The Neumann gap of a polyomino of 26 squares

· · · A B · · C D E
· · · · F G · · H ·
· · I · J K L M N ·
O P Q R S T U · V ·
W X · Y Z · · · · ·

With ∂ψ/∂n = 0 on the boundary of these 26 unit squares, the continuum −∇² has λ₁ = 0. Bound λ₂. Where is its eigenfunction steepest?

Bounds are rounded outwards (lower ones down, upper ones up). Widths come from the printed bounds.

Let m be the mean of ψ on a square. Over adjacent pairs, Σ(m − m′)² ≤ ∫|∇ψ|², and the variance within the squares is at most ∫|∇ψ|²/π². Adding the variances between and within them gives 1/λ₂ ≤ 1/a + 1/π², where a is the gap of the squares' graph Laplacian.

Dropping GK, KT, LU, WX and YZ leaves a tree. Join every pair of squares by its path. By Cauchy–Schwarz, 26/a is at most the largest total length of the paths through one link.

link | smaller side | sizes | each side's summed distances to it | total length
JS | IOPQRSTUWXYZ | 12, 14 | 28, 48 | 12×14 + 14×28 + 12×48 = 1136
JK | CDEHKLMNV | 9, 17 | 31, 48 | 9×17 + 17×31 + 9×48 = 1112
KL | CDEHLMNV | 8, 18 | 23, 65 | 8×18 + 18×23 + 8×65 = 1078
LM | CDEHMNV | 7, 19 | 16, 83 | 7×19 + 19×16 + 7×83 = 1018
RS | IOPQRWXY | 8, 18 | 16, 66 | 8×18 + 18×16 + 8×66 = 960
MN | CDEHNV | 6, 20 | 10, 102 | 6×20 + 20×10 + 6×102 = 932
QR | IOPQWX | 6, 20 | 9, 85 | 6×20 + 20×9 + 6×85 = 810
HN | CDEH | 4, 22 | 5, 123 | 4×22 + 22×5 + 4×123 = 690
PQ | OPWX | 4, 22 | 4, 106 | 4×22 + 22×4 + 4×106 = 600
DH | CDE | 3, 23 | 2, 145 | 3×23 + 23×2 + 3×145 = 550
FJ | ABFG | 4, 22 | 4, 80 | 4×22 + 22×4 + 4×80 = 496
OP | OW | 2, 24 | 1, 129 | 2×24 + 24×1 + 2×129 = 330
BF | AB | 2, 24 | 1, 103 | 2×24 + 24×1 + 2×103 = 278
ST | TU | 2, 24 | 1, 87 | 2×24 + 24×1 + 2×87 = 246
CD | C | 1, 25 | 0, 169 | 25 + 169 = 194
DE | E | 1, 25 | 0, 169 | 25 + 169 = 194
OW | W | 1, 25 | 0, 153 | 25 + 153 = 178
NV | V | 1, 25 | 0, 131 | 25 + 131 = 156
PX | X | 1, 25 | 0, 131 | 25 + 131 = 156
AB | A | 1, 25 | 0, 127 | 25 + 127 = 152
IQ | I | 1, 25 | 0, 113 | 25 + 113 = 138
TU | U | 1, 25 | 0, 111 | 25 + 111 = 136
FG | G | 1, 25 | 0, 105 | 25 + 105 = 130
RY | Y | 1, 25 | 0, 99 | 25 + 99 = 124
SZ | Z | 1, 25 | 0, 89 | 25 + 89 = 114

So a ≥ 13/568 and λ₂ ≥ 0.0228. The full Laplacian has the diagonal (1, 2, 1, 3, 1, 3, 2, 2, 1, 3, 4, 3, 2, 3, 2, 3, 3, 3, 4, 3, 2, 1, 2, 2, 2, 2). With 0.0465 taken off it, the pivots are 0.954, 0.905, 0.954, 1.90, 0.428, 1.85, 1.41, 0.785, 0.954, 2.21, 2.38, 2.53, 1.56, 1.04, 1.95, 2.44, 1.50, 2.28, 2.86, 1.82, 0.458, −0.276, 1.29, 0.115, 1.06, 0.0073. Only V's is negative, so a > 0.0465 and λ₂ ≥ 0.0462. From above, try a bilinear ψ with these corner values:

  ·   ·   ·  −1  −1  −1   ·  24  24  24  24
  ·   ·   ·  −1  −1  −1   0  24  23  22  24
  ·   · −15 −15  −2  −1   1   8  16  19   ·
−20 −19 −16 −13  −6  −2   2   6  15  16   ·
−20 −19 −17 −11  −7  −4   1   3  16  16   ·
−20 −19 −19  −9  −8  −7   ·   ·   ·   ·   ·

Summed from A to Z, ∫|∇ψ|² = (0 + 0 + 4 + 16 + 16 + 4 + 16 + 172 + 24 + 84 + 58 + 192 + 448 + 52 + 6 + 40 + 132 + 192 + 88 + 136 + 82 + 4 + 6 + 16 + 48 + 52)/6 = 944/3, ∫ψ² = (36 + 36 + 20308 + 19468 + 19888 + 58 + 10 + 14482 + 7842 + 312 + 28 + 744 + 4780 + 9826 + 13692 + 11362 + 7374 + 3174 + 856 + 88 + 364 + 8932 + 13692 + 12328 + 2778 + 1546)/36 = 43501/9 and ∫ψ = 3/4. Without its mean, ψ gives λ₂ ≤ 0.0652. On triangles of diameter h, Crouzeix–Raviart elements with Liu's correction, and conforming linear ones, give these lower and upper bounds:

h | edges | lower | upper | width/upper | time
1 | 178 | 0.0506 | 0.0655 | 23% | 10 ms
1/2 | 668 | 0.0545 | 0.0605 | 9.9% | 20 ms
1/4 | 2584 | 0.0562 | 0.0586 | 4.1% | 60 ms
1/8 | 10160 | 0.05691 | 0.05786 | 1.6% | 0.4 s (also bounding λ₃ to λ₆)

As the last mesh also gives λ₃ ≥ 0.126, the level is simple. An accurate trial state spends these percentages of its kinetic energy in each square, uncertified:

 ·  ·  · <1 <1  ·  · <1  1 <1
 ·  ·  ·  · <1  1  ·  ·  9  ·
 ·  ·  1  ·  3  4 12 21  6  ·
<1  3  8  9  7  6  4  · <1  ·
<1  1  ·  2  2  ·  ·  ·  ·  ·

L, M and R take 42% of it, on 12% of the area.